The best shape of cluster for the symmetric periodic Anderson model on the two-leg ladder at n = 2

Spin-½ electrons move on an infinite one-dimensional lattice with sites A and B in each cell. Each site i also has a second orbital, labelled i′. Each cell's bonds, with the far end's cell offset in brackets, are of two types:
  α (legs): A–A(1), B–B(1)
  β (rungs): A–B
Each site has three bonds.

  H = −Σ_bonds t T_ij + Σ_sites [(U₂/2) q_i′² − v T_ii′],

with T_ij = Σ_σ (c†_iσ c_jσ + h.c.) and q_i = n_i − 1. Here t = 1, U₂ = 4 and v = 0.5. There are n = 2 electrons per site, or 4 per cell, and e is the ground-state energy per site.

Which of these clusters of four sites gives the highest lower bound on e? Sites are named by position, so B1 is site B of cell 1.
  (a) A0 B0 A1 A2
  (b) A0 A1 B1 A2
  (c) A0 A1 B1 B2
  (d) A0 B0 A1 B1

Bounds are rounded outwards (lower ones down, upper ones up), and a tiny safety margin can shift even round values. Gaps come from the printed numbers.

Averaging a ground state over the lattice's symmetries keeps its energy and gives equivalent terms equal means. All sites are equivalent. So if a cluster operator h has the same total coefficient, for each type of term, as one cell of H, then 2e = ⟨h⟩, which is at least the lowest level λ of h over all sectors of particle number and Sᶻ. Particle–hole symmetry makes a chemical potential unnecessary. A cluster's means refer to the lowest state of h, or to a mixture if there are several. A cell has two α bonds and one β bond, so with the sites numbered as listed, equal weights are:
cluster | bonds | shape | weight of a bond (α, β) | of a site
(a) | α 13 34, β 12 | path | 1, 1 | 1/2
(b) | α 12 24, β 23 | star | 1, 1 | 1/2
(c) | α 12 34, β 23 | path | 1, 1 | 1/2
(d) | α 13 24, β 12 34 | 4-ring | 1, 1/2 | 1/2

Upper bounds come from trial states. Uncorrelated sites, filled at random so as to minimize just the on-site terms, have energy about −0.4142. A Hartree–Fock state in a doubled cell (local spins up to 0.48 per orbital, hardly any net spin) gives e ≤ −1.5243. Matrix-product states of bond dimension 16, 40 and 100 give e ≤ −1.4345, −1.4900 and −1.5121, the last with Sᶻ = 1/2 per cell. A gap is the distance from a lower bound to −1.5243, relative to the energy −0.4142 + 1.5243 = 1.1101 gained over the uncorrelated sites.

N lists the particle numbers in one optimal mixture, with uncertified probabilities.
cluster | equal weights | optimized weights | gap | N | seconds
(a) | −2.3031 | −2.1902 | 60% | 8 (0.998), others (0.002) | 35
(b) | −1.9329 | −1.8233 | 27% | 6 (0.02), 7 (0.07), 8 (0.81), 9 (0.06), 10 (0.03), others (0.01) | 21
(c) | −2.3031 | −2.3016 | 70% | 8 | 10
(d) | −2.0733 | −2.0733 | 49% | 8 | 4

Cluster (b) is best either way. More bonds do not settle it: (d) has 4, against 3 in (b). Reweighting helps (a) most, by 0.1129.

The weights of (c) round to
  h = −0.26(T_11′ + T_44′)/2 − 0.74(T_22′ + T_33′)/2 − 2(T_12 + T_34)/2 − T_23 + 0.67(q_1′² + q_4′²)/2 + 3.33(q_2′² + q_3′²)/2.
With 0, 1, 2, … electrons the lowest levels are about 4.00, 2.03, 0.14, −1.42, −2.70, −3.38, −3.98, −4.31, −4.603, −4.31, −3.98, −3.38, −2.70, −1.42, 0.14, 2.03, 4.00. The proved minimum gives e ≥ −4.6031/2 ≥ −2.3016.

For (b), h is the sum over rows of the coefficient times the average of the operators.
operators | equal share | mean at equal shares (uncertified) | optimized coefficient, rounded
T_ii′, total −1:
  T_11′, T_44′ | 1/2 | 0.90 | 0
  T_22′ | 1/4 | 0.20 | −1
  T_33′ | 1/4 | 0.90 | 0
q_i′², total 4:
  q_1′², q_4′² | 1/2 | 0.09 | 0
  q_2′² | 1/4 | 0.01 | 4
  q_3′² | 1/4 | 0.09 | 0
The terms that leave no choice add −2(T_12 + T_24)/2 − T_23.
The levels are about 4.00, −0.28, −2.33, −3.646, −3.646, −3.646, −3.646, −3.646, −3.646, −3.646, −3.646, −3.646, −3.646, −3.646, −2.33, −0.28, 4.00. The proved minimum gives e ≥ −3.6465/2 ≥ −1.8233. Equal weights let ⟨T_33′⟩ exceed ⟨T_22′⟩ by 0.70, and the optimum brings both to about 0.38.

The gap 0.2990 of (b) splits among the terms of H by the difference of their uncertified means:
term | coefficient per site | mean in the bound | in the best trial state | part of the gap
T_ii′ | −0.5 | 0.380 | 0.381 | −0.001
T_ij on α bonds | −1 | 1.132 | 1.068 | 0.064
T_ij on β bonds | −0.5 | 1.131 | 0.667 | 0.232
q_i′² | 2 | 0.032 | 0.034 | 0.004

Two shapes can share H, each adding its own λ. Pairing (b) with (d) gives −1.7767. No other pair was tried.

Result: −1.7767 ≤ e ≤ −1.5243, a gap of 23%. The lower bound comes from pairing (b) with (d), by a separate certificate that is not shown.

With U₂ set to zero, the optimized bounds become (a) −2.3453, (b) −2.0001, (c) −2.4495 and (d) −2.2883, so the lead is unchanged.